Raising a lower bound a few operators at a time: one N–N σ bond and three lone pairs of the molecule C=CONN with the three bonds at N4 each 16° out of plane, with one electron removed

The molecule C₂H₆N₂O (SMILES C=CONN, with its heavy atoms numbered from the left), with the three bonds at N4 each 16° out of plane. Bond lengths in Å: N4–N5 1.38. We keep 8 electrons in 5 atom-centred combinations of RHF/6-31G orbitals, and freeze the other 32. They are 1 = sp(N4→N5), 2 = sp(N5→N4), 3 = sp(N4), 4 = p(O), 5 = sp(N5).

Let a_p and b_p remove an up and a down electron from orbital p, and E_pq = a_p†a_q + b_p†b_q. Then H = Σ h_pq E_pq + ½ Σ (pq|rs) (E_pq E_rs − δ_qr E_ps) is defined by these rounded integrals, with h_pq = h_qp and (pq|rs) = (qp|rs) = (rs|pq). Any others are set to zero. That can drop small repulsion integrals. With that and the rounding, this H is only a model of the active space. Energies are in millihartree.
h11 = −3914, h22 = −3635, h33 = −3529, h44 = −2849, h55 = −3227, h12 = −494, h13 = −167, h14 = −42, h15 = 12, h23 = −44, h24 = 3, h25 = −171, h34 = 28, h35 = −14, h45 = 14
(11|11) = 933, (11|22) = 536, (11|33) = 667, (11|44) = 318, (11|55) = 392, (22|22) = 903, (22|33) = 386, (22|44) = 231, (22|55) = 652, (33|33) = 758, (33|44) = 306, (33|55) = 313, (44|44) = 752, (44|55) = 202, (55|55) = 711
(12|12) = 14, (13|13) = 61, (14|14) = 2, (15|15) = 7, (23|23) = 5, (25|25) = 59, (35|35) = 2
(11|12) = 15, (11|13) = 29, (11|14) = −14, (11|15) = −27, (11|23) = 2, (11|25) = 22, (11|34) = −2, (22|12) = 9, (22|13) = 23, (22|14) = −6, (22|23) = −27, (22|25) = 34, (22|35) = 2, (33|12) = −6, (33|13) = 37, (33|14) = −5, (33|15) = −12, (33|23) = 18, (33|25) = 18, (33|35) = −5, (44|13) = −9, (44|14) = −3, (44|15) = −16, (44|23) = 3, (44|24) = 5, (44|25) = −2, (44|35) = −3, (44|45) = 3, (55|12) = −8, (55|13) = 17, (55|14) = −4, (55|15) = 14, (55|23) = −15, (55|24) = 2, (55|25) = 35, (55|45) = 2
(12|13) = 4, (12|15) = −2, (12|25) = 4, (13|14) = −2, (13|25) = 4

Here we take one electron away, and keep the same orbitals and geometry.

E₀ is the lowest energy of this finite-basis H for 7 electrons with total spin 1/2. ⟨H⟩ is linear in the moments γ_pq = ⟨E_pq⟩ and Γ(pq|rs) = ⟨E_pq E_rs⟩ − δ_qr γ_ps, the spin-free one- and two-electron reduced density matrices (RDMs). As H is real, we can take the state to be real, with γ_pq = γ_qp and Γ(pq|rs) = Γ(rs|pq) = Γ(qp|sr). Minimizing ⟨H⟩ over all values of the moments that meet a chosen set of necessary conditions is a semidefinite program, and gives a lower bound (the variational 2-RDM method, or bootstrap).

Our operators are the excitations E_pq, the triplet excitations M_pq = √6 b_p†a_q, the singlet pairs S_pq = b_q a_p + b_p a_q, the triplet pairs T_pq = √6 a_q a_p, the hole pairs S† and T†, and c_p = √2 a_p and c†. The square roots only clear fractions. Averaging a state over all directions of its spin leaves γ and Γ unchanged, so we always do so, for trial states too. Then γ and Γ determine the averages of our operators' products. Normal ordering gives
⟨E_pq†E_rs⟩ = δ_pr γ_qs + Γ(qp|rs)
⟨M_pq†M_rs⟩ = 3δ_pr γ_qs − Γ(qp|rs) − 2Γ(qs|rp)
⟨S_pq†S_rs⟩ = Γ(pr|qs) + Γ(ps|qr)
For holes, add 2δ_pq w_rs + 2δ_rs w_pq − δ_ps w_rq − δ_rq w_ps to each Γ(pq|rs), where w = δ − γ.

The N-representability conditions that we impose are:
- Sum rules, two for the number of electrons and one for the total spin: Σ γ_pp = 7, Σ_r Γ(pq|rr) = 6γ_pq and Σ Γ(pq|qp) = −12.
- Box bounds: 0 ≤ γ_pp ≤ 2, 0 ≤ Γ(pp|qq) ≤ 4, and any other γ is within ±1 and Γ within ±2.
- ⟨A†A⟩ ≥ 0 for each single operator A above.
- The square O†O has ⟨O†O⟩ ≥ 0 for every real combination O of the operators in a chosen basis, so that their moment matrix ⟨A†B⟩ is positive semidefinite. It has a block for each type of operator, and the constant 1 counts as type E. Complete blocks give the P (S, T), Q (S†, T†) and G (E, M) conditions.

This H is small enough to diagonalize, so we do that first. To make a trial state, we take the main kets of the exact lowest state, and optimize and round their amplitudes. This trial state, which we don't normalize, gives an upper bound. In its kets, pq creates the singlet pair a_p†b_q† + a_q†b_p†, pp creates a_p†b_p†, and a lone p creates a_p†.
ψ = 100|12 33 44 5⟩ + 97|22 33 44 5⟩ + 68|11 33 44 5⟩ + 52|11 33 55 4⟩ + 50|11 44 55 3⟩ + 50|12 33 55 4⟩ + 46|12 44 55 3⟩ + 39|22 33 55 4⟩ − 39|33 44 55 1⟩ − 37|33 44 55 2⟩ + 30|22 44 55 3⟩ + 16|14 22 33 5⟩ − 15|11 24 33 5⟩ − 11|11 23 44 5⟩ − 6|11 24 55 3⟩ + 6|13 22 44 5⟩ − 6|14 33 55 2⟩ − 5|11 22 44 5⟩ + 5|14 22 55 3⟩ − 4|11 33 55 2⟩ + 4|25 33 44 1⟩ − 3|11 22 44 3⟩ + 3|22 33 55 1⟩ − 2|11 22 33 4⟩ − 2|15 22 44 3⟩
Its energy is U ≈ −15959.307. The orbitals hold 0.95, 1.02, 1.85, 1.80 and 1.37 electrons, each rounded separately. By the gap we mean U minus the lower bound, and by a gain or loss a rise or fall of the lower bound. We also solve with complete blocks beforehand, and use that bound and E₀ to judge our progress and decide when to stop.

We start with the operators that act on a single orbital:
Complete blocks: c, c†
Block E: 1, E11, E22, E33, E44, E55
Block M: M11, M22, M33, M44, M55
Block S: S11, S22, S33, S44, S55
Block S†: S11†, S22†, S33†, S44†, S55†
The bound is then −17420.

At each step we look for single operators or small groups that would rule out the current minimizer, and shortlist them, mainly by cheap estimates that use ψ. We try each candidate by solving again, and keep the one that raises the bound most per operator. Those that we show or work through are picked afterwards: the winner, and a sample that favours large gains and violations. Choices are made before rounding, and ties or very near ties are broken arbitrarily. Gains, losses and computed bounds follow from the rounded gaps, so a very small gain or loss shows as zero. Moments, matrix entries, weights and other diagnostics are each rounded from unrounded values, so they can disagree in the last digits, or show as zero when small. Numbers are computed in floating point unless they are called proved. Proved bounds are rounded outwards, and the windows between them come from the printed numbers. By the minimizer we mean the optimal moments, taken near their analytic centre if they aren't unique.

The dual solution is a certificate: it writes ⟨H⟩ as the bound plus nonnegative terms, such as weighted squares. A term's slack is its value in ψ, so the slacks add up to the gap and show where the bound, or ψ, falls short. In a tight certificate, an operator's square can therefore have a large weight only if the operator nearly annihilates ψ. A certificate's split into squares isn't unique, so squares that we quote in different places can come from different splits.

Step 1. The gap is 1461. We try 51 candidates, and show 14.
(a) The minimizer has Γ(22|23) = 2 (0.00 in ψ; coefficient −54 in ⟨H⟩, counting every term with this moment), Γ(23|33) = −2 (0.01 in ψ; coefficient 36 in ⟨H⟩), γ22 = 1.02, γ23 = −0.04, γ33 = 1.63, Γ(22|22) = 0.10, Γ(22|33) = 1.80, Γ(23|32) = −0.53 and Γ(33|33) = 1.26. For O = E22 − E23 − 0.7 E33,
⟨O†O⟩ = [γ22 + Γ(22|22)] + [γ33 + Γ(23|32)] + 0.49[γ33 + Γ(33|33)] − 2[γ23 + Γ(22|23)] − 1.4Γ(22|33) + 1.4Γ(23|33) = 1.12 + 1.10 + 1.42 − 3.92 − 2.52 − 2.80 = −5.60, against 1.4 in ψ.
Adding E23 would constrain Γ(22|23), Γ(23|55), Γ(23|33) and Γ(23|44), whose box-bound terms have slack 116 + 65 + 64 + 4 = 249. It gains 232.
(b) The minimizer has Γ(11|12) = −2 (0.44 in ψ; coefficient 30 in ⟨H⟩), γ11 = 1.01, γ12 = 0.98, Γ(11|11) = 0.10, Γ(11|22) = 0.95 and Γ(12|21) = 0.05. For O = M12 − 0.9 M11,
⟨O†O⟩ = [3γ22 − 2Γ(11|22) − Γ(12|21)] + 0.81[3γ11 − 3Γ(11|11)] − 1.8[3γ12 − 3Γ(11|12)] = 1.11 + 2.21 − 16.09 = −12.77, against 0.1 in ψ.
Adding M12 would constrain Γ(11|12), Γ(12|55), Γ(12|33) and Γ(12|44), whose box-bound terms have slack 29 + 25 + 8 + 6 = 68. It gains 35.
Gains from other candidates: E15 → 210; E24 → 21; E32 → 228; E51 → 210; E52 → 198; M32 → 173; M42 → 18; M51 → 164; S13 → 67; S15 → 135; S23† → 181; S24† → 18.
We keep E23, which moves an electron from sp(N4) to sp(N5→N4).

Step 2. The gap is 1229. We try 51 candidates, and show 15.
Terms with most slack, taking at most one from each block: the square of E22 + 0.75 E55 + 0.28 E44 − 2.37 + … with weight 216 has 137; 64(2 − Γ(13|44)) has 112; 52(2 + Γ(15|55)) has 108.
(a) The minimizer has Γ(11|13) = −2 (0.07 in ψ; coefficient 58 in ⟨H⟩) and Γ(13|55) = 2 (0.18 in ψ; coefficient 34 in ⟨H⟩). For A = E13, B = E11 and C = E55,
⟨A†A⟩ = γ33 + Γ(13|31) = 0.68
⟨A†B⟩ = γ13 + Γ(11|13) = −2.00, ⟨B†B⟩ = γ11 + Γ(11|11) = 1.09
⟨A†C⟩ = Γ(13|55) = 2, ⟨B†C⟩ = Γ(11|55) = 1.51, ⟨C†C⟩ = γ55 + Γ(55|55) = 2.26
So O = A + 0.9B − 0.7C has ⟨O†O⟩ = −5.6, against 1.5 in ψ.
Adding E13 would constrain Γ(13|44), Γ(13|33), Γ(11|13) and Γ(13|55), whose box-bound terms have slack 112 + 59 + 25 + 22 = 218. It gains 201.
(b) The minimizer has Γ(15|55) = −2 (0.08 in ψ; coefficient 28 in ⟨H⟩), γ11 = 1.02, γ15 = 0.07, γ55 = 1.42, Γ(11|55) = 1.51, Γ(15|51) = 0.04 and Γ(55|55) = 0.84. For O = M51 − 0.9 M55,
⟨O†O⟩ = [3γ11 − 2Γ(11|55) − Γ(15|51)] + 0.81[3γ55 − 3Γ(55|55)] − 1.8[3γ15 − 3Γ(15|55)] = 0.00 + 1.41 − 11.18 = −9.77, against 2.3 in ψ.
Adding M51 would constrain Γ(15|55), Γ(11|15), Γ(15|22), Γ(12|25) and Γ(15|44), whose box-bound terms have slack 108 + 59 + 48 + 17 + 15 = 247. It gains 165.
(c) The minimizer has Γ(11|13) = −2 (0.07 in ψ; coefficient 58 in ⟨H⟩), Γ(13|55) = 2 (0.18 in ψ; coefficient 34 in ⟨H⟩), Γ(11|11) = 0.07 and Γ(13|31) = −0.91. For O = E31 + 0.8 E11 − 0.6 E55,
⟨O†O⟩ = [γ11 + Γ(13|31)] + 0.64[γ11 + Γ(11|11)] + 0.36[γ55 + Γ(55|55)] + 1.6Γ(11|13) − 1.2Γ(13|55) − 0.96Γ(11|55) = 0.11 + 0.70 + 0.81 − 3.20 − 2.40 − 1.45 = −5.43, against 0.31 in ψ.
Adding E31 would constrain Γ(13|44), Γ(13|33), Γ(11|13) and Γ(13|55), whose box-bound terms have slack 112 + 59 + 25 + 22 = 218. It gains 214.
Gains from other candidates: E15 → 205; E15, E21 and E51 → 301; E51 → 207; E52 → 201; M12 → 31; M13 → 67; M15 → 142; M41 → 43; S12 → 22; S12† → 67; S15† → 173; S25† → 123.
We keep E31, which moves an electron from sp(N4→N5) to sp(N4).

Step 3. The gap is 1015. We try 52 candidates.
Slack in each block or other part of the certificate, leaving out any that rounds to zero: box bounds 780, single operators 29, E 158, S† 19, c 12, c† 17.
The off-diagonal moments that lower the minimizer's energy most, relative to ψ, are Γ(25|55) = −2 (0.18 in ψ; coefficient 70 in ⟨H⟩), Γ(22|25) = −2 (0.09 in ψ; coefficient 68 in ⟨H⟩), Γ(11|15) = 2 (0.03 in ψ; coefficient −54 in ⟨H⟩) and Γ(11|12) = −2 (0.44 in ψ; coefficient 30 in ⟨H⟩).
As a check, we then solve for each operator not yet in block E, with these gains: E12 → 72; E13 → 3; E14 → 55; E15 → 206; E21 → 82; E24 → 22; E25 → 202; E32 → 7; E34 → 8; E35 → 34; E41 → 54; E42 → 25; E43 → 9; E45 → 17; E51 → 208; E52 → 213; E53 → 29; E54 → 16.
And for each not yet in block M: M12 → 29; M13 → 0; M14 → 24; M15 → 142; M21 → 16; M23 → 9; M24 → 16; M25 → 77; M31 → 0; M32 → 22; M34 → 8; M35 → 14; M41 → 42; M42 → 19; M43 → 10; M45 → 18; M51 → 169; M52 → 90; M53 → 17; M54 → 17.
The best of these is also the best of our candidates. We keep E52, which moves an electron from sp(N5→N4) to sp(N5). The new certificate has E52 in the square of E52 − 0.71 E44 + 0.6 E55 + 0.57 E22 + …, with weight 28, and its cross terms with E52 supply 32 of the coefficient 68 of Γ(22|25) in ⟨H⟩.

In tables, O combines the new operators, and perhaps some already in the basis, so that its square has a negative average at the minimizer.

Step 4. The gap is 802. We try 52 candidates, and show 10.
The minimizer has Γ(11|12) = −2 (0.44 in ψ; coefficient 30 in ⟨H⟩), Γ(11|11) = 0.11, Γ(11|22) = 1.02 and Γ(12|21) = −0.78. For O = S11 + S12,
⟨O†O⟩ = 2Γ(11|11) + [Γ(11|22) + Γ(12|21)] + 4Γ(11|12) = 0.22 + 0.24 − 8.00 = −7.54, against 3.6 in ψ.
Adding S12 would constrain Γ(11|12), whose box-bound term has slack 29. It gains 25.
Other candidates:
add | O | ⟨O†O⟩ | in ψ | gain
E12, E21, E51 | E22 + E51 − 0.9 E21 − 0.8 E12 | −16 | 1.1 | 454
E51 | E51 − 0.8 E11 + 0.8 E22 | −5.4 | 1.3 | 207
M12 | M12 − 0.9 M11 | −12 | 0.1 | 29
M32 | M32 − 0.7 M11 | −3.8 | 1.2 | 23
M51 | M51 − 0.9 M55 | −10 | 2.3 | 167
S15 | S11 − 0.9 S15 | −5.8 | 1.2 | 131
S45 | S45 + 0.9 S55 | −4.0 | 1.2 | 13
S15† | S55† + 0.9 S15† | −6.6 | 0.30 | 174
S24† | S24† + S44† | −7.3 | 0.13 | 19
We keep E51, which moves an electron from sp(N4→N5) to sp(N5). The new certificate has E51 in the square of E55 − 0.58 E11 + 0.41 E51 − 1.06 + …, with weight 63, and its cross terms with E51 supply −30 of the coefficient −54 of Γ(11|15) in ⟨H⟩.

Step 5. The gap is 595. We try 51 candidates, and show 7.
Slack by part: box bounds 332, single operators 34, E 186, S† 18, c 11, c† 14.
Terms with most slack: the square of E22 + 0.89 E55 + 0.28 E44 − 2.69 + … with weight 268 has 142; 18(2 − Γ(11|14)) has 34.
(a) The minimizer has Γ(11|12) = −2 (0.44 in ψ; coefficient 30 in ⟨H⟩), Γ(12|22) = 1.72 (0.48 in ψ; coefficient 18 in ⟨H⟩), Γ(12|21) = −0.79 (0.50 in ψ; coefficient 14 in ⟨H⟩), γ11 = 1.01, γ12 = 0.95, γ22 = 0.99, Γ(11|11) = 0.10, Γ(11|22) = 1.04 and Γ(22|22) = 0.10. For O = E21 − 0.8 E22 + 0.7 E11,
⟨O†O⟩ = [γ11 + Γ(12|21)] + 0.64[γ22 + Γ(22|22)] + 0.49[γ11 + Γ(11|11)] − 1.6[γ12 + Γ(12|22)] + 1.4Γ(11|12) − 1.12Γ(11|22) = 0.22 + 0.70 + 0.54 − 4.27 − 2.80 − 1.16 = −6.77, against 0.75 in ψ.
Adding E21 would constrain Γ(11|12), Γ(12|55), Γ(12|52), Γ(12|31) and 3 more, whose box-bound terms have slack 29 + 25 + 17 + 17 + 22 = 110. It gains 117.
(b) For O = M12 − 0.9 M11,
⟨O†O⟩ = [3γ22 − 2Γ(11|22) − Γ(12|21)] + 0.81[3γ11 − 3Γ(11|11)] − 1.8[3γ12 − 3Γ(11|12)] = 1.68 + 2.21 − 15.93 = −12.04, against 0.1 in ψ.
Adding M12 would constrain Γ(11|12), Γ(12|55), Γ(12|33) and Γ(12|44), whose box-bound terms have slack 29 + 25 + 8 + 6 = 68. It gains 29.
Gains from other candidates: E12 → 106; E12, E13 and E21 → 266; E34 → 9; S14 → 39; S12† → 72.
We keep E21, which moves an electron from sp(N4→N5) to sp(N5→N4).

Step 6. The gap is 478. We try 50 candidates, and show 10.
(a) The minimizer has Γ(12|25) = −2 (0.12 in ψ; coefficient 8 in ⟨H⟩), Γ(12|13) = −2 (0.07 in ψ; coefficient 8 in ⟨H⟩), γ11 = 1.02, γ22 = 0.97, Γ(12|21) = 0.23, Γ(13|31) = −0.89, Γ(13|52) = 0.08 and Γ(25|52) = −0.85. For O = E12 + 0.8 E31 + 0.8 E52,
⟨O†O⟩ = [γ22 + Γ(12|21)] + 0.64[γ11 + Γ(13|31)] + 0.64[γ22 + Γ(25|52)] + 1.6Γ(12|13) + 1.6Γ(12|25) + 1.28Γ(13|52) = 1.20 + 0.08 + 0.08 − 3.20 − 3.20 + 0.10 = −4.94, against 2.3 in ψ.
Adding E12 would constrain Γ(12|25), Γ(12|13) and Γ(12|15), whose box-bound terms have slack 17 + 17 + 8 = 42. It gains 130.
(b) The minimizer has Γ(14|44) = −2 (0.20 in ψ; coefficient −6 in ⟨H⟩), γ14 = 0.19, γ44 = 1.84, Γ(11|44) = 1.88, Γ(14|41) = −1.02 and Γ(44|44) = 1.68. For O = M41 − M44,
⟨O†O⟩ = [3γ11 − 2Γ(11|44) − Γ(14|41)] + [3γ44 − 3Γ(44|44)] − 2[3γ14 − 3Γ(14|44)] = 0.32 + 0.48 − 13.14 = −12.34, against 0.9 in ψ.
Adding M41 would constrain Γ(11|14), Γ(14|44), Γ(14|55) and Γ(14|22), whose box-bound terms have slack 34 + 9 + 5 + 4 = 52. It gains 39.
(c) The minimizer has Γ(12|22) = −0.17 (0.48 in ψ; coefficient 18 in ⟨H⟩), Γ(22|22) = 0.08 (0.45 in ψ), γ12 = 0.96 and Γ(11|22) = 1.05. For O = S22† + 0.8 S12†,
⟨O†O⟩ = [4 − 4γ22 + 2Γ(22|22)] + 0.64[2 − γ11 − γ22 + Γ(11|22) + Γ(12|21)] + 1.6[2Γ(12|22) − 2γ12] = 0.28 + 0.83 − 3.62 = −2.51, against 0.09 in ψ.
Adding S12† gains 39.
Gains from other candidates: E14, E24 and E41 → 89; E34 → 8; M34 → 9; M35 → 21; M43 → 10; S14 → 39; S45† → 17.
We keep E12, which moves an electron from sp(N5→N4) to sp(N4→N5). The operator E12 − E11 takes an electron from the antibonding combination of sp(N5→N4) and sp(N4→N5), φ2 − φ1 (where φ_p is orbital p), which holds only 0.05 electrons. So its square averages to only 0.12 in ψ, against 1.5 for E12 alone. The new certificate has E12 in the square of E22 + 0.73 E12 − 0.24 E11 − 2.8 + …, with weight 109, and its cross terms with E12 supply −482 of the coefficient −988 of γ12 in ⟨H⟩.

Step 7. The gap is 348. We try 51 candidates, and show 10.
Terms with most slack: the square of E22 + 0.85 E55 − 0.21 E21 − 2.24 + … with weight 213 has 71; 18(2 − Γ(11|14)) has 34.
(a) The minimizer has Γ(11|14) = 2 (0.10 in ψ; coefficient −28 in ⟨H⟩) and Γ(14|55) = −2 (0.31 in ψ; coefficient −8 in ⟨H⟩). For A = E14, B = E11 and C = E55,
⟨A†A⟩ = γ44 + Γ(14|41) = 0.90
⟨A†B⟩ = γ14 + Γ(11|14) = 2.29, ⟨B†B⟩ = γ11 + Γ(11|11) = 1.23
⟨A†C⟩ = Γ(14|55) = −2, ⟨B†C⟩ = Γ(11|55) = 1.36, ⟨C†C⟩ = γ55 + Γ(55|55) = 1.95
So O = A − 0.9B + 0.7C has ⟨O†O⟩ = −5.8, against 1.3 in ψ.
Adding E14 would constrain Γ(11|14), Γ(14|44), Γ(13|14), Γ(14|55) and Γ(14|22), whose box-bound terms have slack 34 + 9 + 8 + 5 + 4 = 60. It gains 55.
(b) The minimizer has Γ(13|14) = 2 (0.00 in ψ; coefficient −4 in ⟨H⟩), γ11 = 0.98, γ33 = 1.81, γ44 = 1.86, Γ(11|11) = 0.25, Γ(33|44) = 3.36 and Γ(34|43) = −1.68. For O = S34† − 0.9 S11†,
⟨O†O⟩ = [2 − γ33 − γ44 + Γ(33|44) + Γ(34|43)] + 0.81[4 − 4γ11 + 2Γ(11|11)] − 3.6Γ(13|14) = 0.01 + 0.47 − 7.20 = −6.72, against 0.76 in ψ.
Adding S34† would constrain Γ(13|14), whose box-bound term has slack 8. It gains 8.
Gains from other candidates: E24 → 21; E41 → 54; E53 → 40; M35 → 22; M41 → 41; S14 → 37; S12† → 18; S35† → 25.
We keep E14, which moves an electron from p(O) to sp(N4→N5). The new certificate has E14 in the square of E11 − 0.49 E14 + 0.22 E31 − 0.44 + …, with weight 19, and its cross terms with E14 supply −18 of the coefficient −28 of Γ(11|14) in ⟨H⟩.

Step 8. The gap is 293.4. We try 51 candidates, and show 8.
(a) The minimizer has Γ(35|44) = 2 (−0.56 in ψ; coefficient −6 in ⟨H⟩), Γ(35|55) = −2 (−0.28 in ψ; coefficient 0 in ⟨H⟩), γ44 = 1.87, γ55 = 1.31, Γ(35|53) = −1.12, Γ(44|44) = 1.74, Γ(44|55) = 2.36 and Γ(55|55) = 0.62. For O = E35 + 0.8 E55 − 0.6 E44,
⟨O†O⟩ = [γ55 + Γ(35|53)] + 0.64[γ55 + Γ(55|55)] + 0.36[γ44 + Γ(44|44)] + 1.6Γ(35|55) − 1.2Γ(35|44) − 0.96Γ(44|55) = 0.19 + 1.24 + 1.30 − 3.20 − 2.40 − 2.27 = −5.14, against 0.67 in ψ.
Adding E35 would constrain Γ(33|35), Γ(35|44), Γ(22|35), Γ(35|55) and Γ(11|35), whose box-bound terms have slack 21 + 13 + 8 + 1 + 1 = 44. It gains 42.2.
(b) The minimizer has Γ(35|55) = −2 (−0.28 in ψ; coefficient 0 in ⟨H⟩) and Γ(35|44) = 2 (−0.56 in ψ; coefficient −6 in ⟨H⟩). For A = E53, B = E55 and C = E44,
⟨A†A⟩ = γ33 + Γ(35|53) = 0.69
⟨A†B⟩ = γ35 + Γ(35|55) = −2.33, ⟨B†B⟩ = γ55 + Γ(55|55) = 1.93
⟨A†C⟩ = Γ(35|44) = 2, ⟨B†C⟩ = Γ(44|55) = 2.36, ⟨C†C⟩ = γ44 + Γ(44|44) = 3.62
So O = A + 0.9B − 0.6C has ⟨O†O⟩ = −5.6, against 0.66 in ψ.
Adding E53 would constrain Γ(33|35), Γ(35|44), Γ(22|35), Γ(35|55) and Γ(11|35), whose box-bound terms have slack 21 + 13 + 8 + 1 + 1 = 44. It gains 39.5.
Gains from other candidates: M35 → 22.0; M43 → 10.2; M45 → 17.2; S25 → 7.2; S45 → 14.7; S45† → 19.3.
We keep E35, which moves an electron from sp(N5) to sp(N4).

Step 9. The gap is 251.2. We try 51 candidates, and show 7.
Slack by part: box bounds 76, single operators 18, E 127, M 4, S† 5, c 9, c† 12.
Terms with most slack: the square of E22 + 0.85 E55 − 0.2 E21 − 2.2 + … with weight 200 has 73; 10(2 + Γ(24|44)) has 19.
Off the diagonal, the energy is lowered most by γ13 = 0.19 (0.12 in ψ; coefficient −334 in ⟨H⟩), Γ(11|15) = 0.41 (0.03 in ψ; coefficient −54 in ⟨H⟩) and Γ(24|44) = −2 (−0.06 in ψ; coefficient 10 in ⟨H⟩).
add | O | ⟨O†O⟩ | in ψ | gain
E13 | E52 + 0.8 E13 | −2.5 | 1.0 | 24.3
E32 | E31 − E32 | −1.7 | 0.03 | 26.7
M12 | M12 + 0.8 M44 + 0.7 M33 | −3.7 | 2.1 | 3.1
M45 | M44 − M45 | −10 | 1.2 | 17.5
S12 | S11 − S12 + S22 | −1.1 | 0.55 | 13.3
S25† | S25† − 0.8 S11† | −2.0 | 0.76 | 22.0
S45† | S44† + S45† | −7.3 | 0.02 | 19.7
We keep E32, which moves an electron from sp(N5→N4) to sp(N4). The new certificate has E32 in the square of E22 + 0.79 E55 − 0.49 E32 − 2.78 + …, with weight 55, and its cross terms with E32 supply all of the coefficient −54 of Γ(22|23) in ⟨H⟩.

Step 10. The gap is 224.5. We try 50 candidates, and show 7.
add | O | ⟨O†O⟩ | in ψ | gain
E13 | E52 + 0.8 E13 | −2.6 | 1.0 | 32.1
E25 | E31 + 0.9 E25 | −3.1 | 0.67 | 20.8
M42 | M42 − M44 | −10 | 0.9 | 20.0
M45 | M45 − 0.9 M55 | −9.0 | 0.36 | 17.2
S24 | S24 + 0.7 S44 | −3.1 | 2.3 | 13.0
S25† | S25† − 0.8 S11† | −1.7 | 0.76 | 17.6
S45† | S44† + S45† | −7.2 | 0.02 | 19.3
We keep E13, which moves an electron from sp(N4) to sp(N4→N5). The operator E13 + E23 puts an electron into the bonding combination of sp(N4→N5) and sp(N5→N4), φ1 + φ2, which already holds 1.92 electrons. So its square averages to only 0.15 in ψ, against 1.0 for E13 alone. The new certificate has E13 in the square of E22 + 0.91 E44 − 0.75 E13 − 0.64 E23 − 4.67 + …, with weight 32.

Step 11. The gap is 192.4. We try 51 candidates.
As a check, we then solve for each operator not yet in block E, with these gains: E15 → 20.6; E24 → 21.0; E25 → 8.9; E34 → 7.5; E41 → 17.9; E42 → 25.0; E43 → 7.4; E45 → 17.6; E53 → 2.1; E54 → 16.4.
And for each not yet in block M: M12 → 4.6; M13 → 0.1; M14 → 1.6; M15 → 8.6; M21 → 2.9; M23 → 0.0; M24 → 18.2; M25 → 3.5; M31 → 0.1; M32 → 0.8; M34 → 6.3; M35 → 0.0; M41 → 2.7; M42 → 19.5; M43 → 5.7; M45 → 17.3; M51 → 20.8; M52 → 0.6; M53 → 0.0; M54 → 15.5.
And for each not yet in block S†: S12† → 19.7; S13† → 1.6; S14† → 2.9; S15† → 7.5; S23† → 1.1; S24† → 19.1; S25† → 25.1; S34† → 0.0; S35† → 0.4; S45† → 19.7.
The best of these is also the best of our candidates. We keep S25†, which puts a singlet pair into sp(N5→N4) and sp(N5).

Step 12. The gap is 167.3. We try 50 candidates, and show 11.
Terms with most slack: the square of E22 + 0.7 E55 − 0.42 E11 − 1.94 + … with weight 225 has 33; 10(2 + Γ(24|44)) has 19.
(a) The minimizer has Γ(24|44) = −2 (−0.06 in ψ; coefficient 10 in ⟨H⟩) and Γ(24|33) = 0.91 (−0.10 in ψ; coefficient 0 in ⟨H⟩). For A = E42, B = E44 and C = E33,
⟨A†A⟩ = γ22 + Γ(24|42) = 0
⟨A†B⟩ = γ24 + Γ(24|44) = −2.21, ⟨B†B⟩ = γ44 + Γ(44|44) = 3.60
⟨A†C⟩ = Γ(24|33) = 0.91, ⟨B†C⟩ = Γ(33|44) = 3.34, ⟨C†C⟩ = γ33 + Γ(33|33) = 3.43
So O = A + 0.7B − 0.6C has ⟨O†O⟩ = −4.0, against 0.22 in ψ.
Adding E42 gains 24.6.
(b) The minimizer has Γ(44|45) = −2 (−0.32 in ψ; coefficient 6 in ⟨H⟩), γ44 = 1.87, γ45 = −0.16, γ55 = 1.32, Γ(44|44) = 1.73, Γ(44|55) = 2.37 and Γ(45|54) = −1.18. For O = M44 − M45,
⟨O†O⟩ = [3γ44 − 3Γ(44|44)] + [3γ55 − 2Γ(44|55) − Γ(45|54)] − 2[3γ45 − 3Γ(44|45)] = 0.42 + 0.40 − 11.04 = −10.22, against 1.2 in ψ.
Adding M45 gains 17.4.
(c) The minimizer has Γ(44|45) = −2 (−0.32 in ψ; coefficient 6 in ⟨H⟩). For A = S44† and B = S45†,
⟨A†A⟩ = 4 − 4γ44 + 2Γ(44|44) = 0
⟨A†B⟩ = −2γ45 + 2Γ(44|45) = −3.68, ⟨B†B⟩ = 2 − γ44 − γ55 + Γ(44|55) + Γ(45|54) = 0
So O = A + B has ⟨O†O⟩ = −7.4, against 0.02 in ψ.
Adding S45† gains 18.2.
Gains from other candidates: E24 → 20.2; M24, M45 and M54 → 35.6; M42 → 19.3; S24 → 12.1; S45 → 13.4; S13† → 1.7; S14† → 2.9; T13† and T14† → 5.3.
We keep E42, which moves an electron from sp(N5→N4) to p(O).

Steps 13 to 31, showing only what we keep:
step | gap | add | O | ⟨O†O⟩ | in ψ | gain
13 | 142.7 | E41 | E41 − 0.7 E42 − 0.5 E21 | −2.1 | 0.20 | 19.9
14 | 122.8 | S12† | S12† + S22† + 0.9 S11† | −0.93 | 0.44 | 26.1
15 | 96.7 | S45† | S44† + S45† | −7.0 | 0.02 | 17.4
16 | 79.3 | S15† | S55† + 0.7 S15† | −0.83 | 0.18 | 17.4
17 | 61.9 | E43 | E43 − 0.8 E11 + 0.5 E44 | −3.8 | 0.55 | 8.0
18 | 53.9 | E24 | E14 + E24 + 0.7 E35 | −0.53 | 0.21 | 6.3
19 | 47.6 | M41 | M41 + 0.9 M11 + 0.8 M22 + 0.4 M33 | −0.32 | 0.16 | 4.1
20 | 43.5 | M14 | M11 + M22 − 0.2 M14 | −0.10 | 0.20 | 4.2
21 | 39.3 | S12 | S12 − 0.7 S11 − 0.6 S22 | −0.23 | 0.020 | 5.2
22 | 34.1 | M42 | M41 − M42 | −0.25 | 0.011 | 3.6
23 | 30.5 | E15, E25 | E25 − E32 + 0.9 E15 + 0.9 E31 | −1.3 | 0.25 | 5.6
24 | 24.86 | M31, M52 | M42 − 0.7 M31 − 0.5 M52 | −0.69 | 0.17 | 4.10
25 | 20.76 | S13† | S55† − 0.9 S13† | −0.38 | 0.049 | 1.53
26 | 19.23 | S23† | S55† + 0.9 S13† + 0.7 S23† | −0.31 | 0.002 | 3.44
27 | 15.79 | M12 | M12 + 0.9 M22 − 0.9 M41 + 0.6 M31 + 0.5 M52 | −0.26 | 0.038 | 2.55
28 | 13.24 | M32 | M42 − 0.7 M32 − 0.4 M52 − 0.2 M22 | −0.16 | 0.043 | 1.42
29 | 11.82 | S35† | S33† − S35† | −0.41 | 0.006 | 1.00
30 | 10.82 | M13 | M11 + 0.9 M22 + 0.6 M41 − 0.2 M14 − 0.1 M13 − 0.1 M44 | −0.015 | 0.023 | 0.78
31 | 10.04 | M51 | M41 − 0.7 M51 − 0.6 M42 | −0.60 | 0.16 | 0.70

With 33 operators added, the bound is −15968.65 and the gap is 9.34. We stop here to keep the program small.

Gains from completing one block: E → 2.05; M → 2.13; S → 0.33; S† → 1.12; T → 0.00; T† → 2.73.
Completing every block, which gives all of P, Q and G, would leave a gap of 3.65. Adding the T1 and T2 conditions as well, ⟨O†O + OO†⟩ ≥ 0 for every cubic O, would leave 1.070.

To see which of the first 18 choices still matter, we take each out of the final basis in turn:
operators | gain when added | loss if removed now
E23 | 232 | 0.47
E31 | 214 | 12.42
E52 | 213 | 11.29
E51 | 207 | 9.15
E21 | 117 | 26.2
E12 | 130 | 41.0
E14 | 55 | 2.85
E35 | 42.2 | 0.59
E32 | 26.7 | 6.44
E13 | 32.1 | 0.46
S25† | 25.1 | 3.62
E42 | 24.6 | 5.11
E41 | 19.9 | 7.68
S12† | 26.1 | 8.73
S45† | 17.4 | 14.32
S15† | 17.4 | 3.49
E43 | 8.0 | 0.04
E24 | 6.3 | 0.86

A cheaper search takes the candidate with the highest score per operator at each step, without trying the others. Let −v be the lowest eigenvalue that the candidate's block would have at the minimizer, and s the average in ψ of that eigenvector's square. To offset the factors √6, we divide the violations in blocks M, T and T† by 3 before comparing them. From the same start, each score picks up to 13 operators, and stops sooner if it finds no candidate that fits. These are its picks, and the gap after each:
By the violation v: S25† → 1338; S23† → 1156; S12† → 1056; S15† → 880; S45† → 860; S13† → 741; S14† → 684; S35† → 666; S24† → 648; S34† → 640; E52 → 540; E31 → 401; E53 → 342.
By the relative violation v/(v + s): S35† → 1446; S45† → 1426; S25† → 1302; E21 → 1233; E31 → 1001; E41 → 946; S24† → 927; E12 → 793; E32 → 578; E35 → 556; E52 → 415; E51 → 181.3; S12† → 161.1.
By their product v²/(v + s): S25† → 1338; S23† → 1156; S12† → 1056; S15† → 880; S45† → 860; S13† → 741; S14† → 684; S35† → 666; S24† → 648; S34† → 640; E31 → 516; E52 → 401; E32 → 316.
The search above left 122.8 after 13 operators.

The sum-of-squares certificate for the conditions that we chose, rounded to rational numbers and verified in exact arithmetic, proves E₀ ≥ −15968.65. These are some of its main squares:
weight | operator | slack
478 | E22 + 0.46 E12 + 0.39 E55 − 1.73 + … | 1.8
123 | E11 + 0.44 E21 − 0.34 E44 − 0.32 E55 + … | 0.7
122 | S12† + 0.61 S11† + 0.61 S22† + 0.21 S13† + … | 0.4
99 | M22 + 0.75 M11 + 0.33 M12 + 0.17 M31 + … | 1.3
41 | E52 − 0.77 E51 + 0.26 E25 + 0.5 + … | 1.0
32 | S12 − 0.62 S22 − 0.59 S11 − 0.07 S55 + … | 0.4
To see why E11 and E44 go together, note that E11|12 33 44 5⟩ = 0.5 E44|12 33 44 5⟩. So this ket of ψ is annihilated by E11 − 0.5 E44. Its square averages to 0.51 in ψ, against 1.3 for E11 alone.
The operator S12† + S11† puts an electron into the bonding combination of sp(N5→N4) and sp(N4→N5), φ2 + φ1, which already holds 1.92 electrons. So its square averages to only 0.080 in ψ, against 1.1 for S12† alone.
The operator M22 + M12 puts an electron into the bonding combination of sp(N5→N4) and sp(N4→N5), φ2 + φ1, which already holds 1.92 electrons. So its square averages to only 0.21 in ψ, against 1.7 for M22 alone.

With the trial state, we have proved −15968.65 ≤ E₀ ≤ −15959.30, a window of 9.35. Our earlier diagonalization gave E₀ ≈ −15959.82, so the lower bound is off by 8.83 and the upper by 0.52.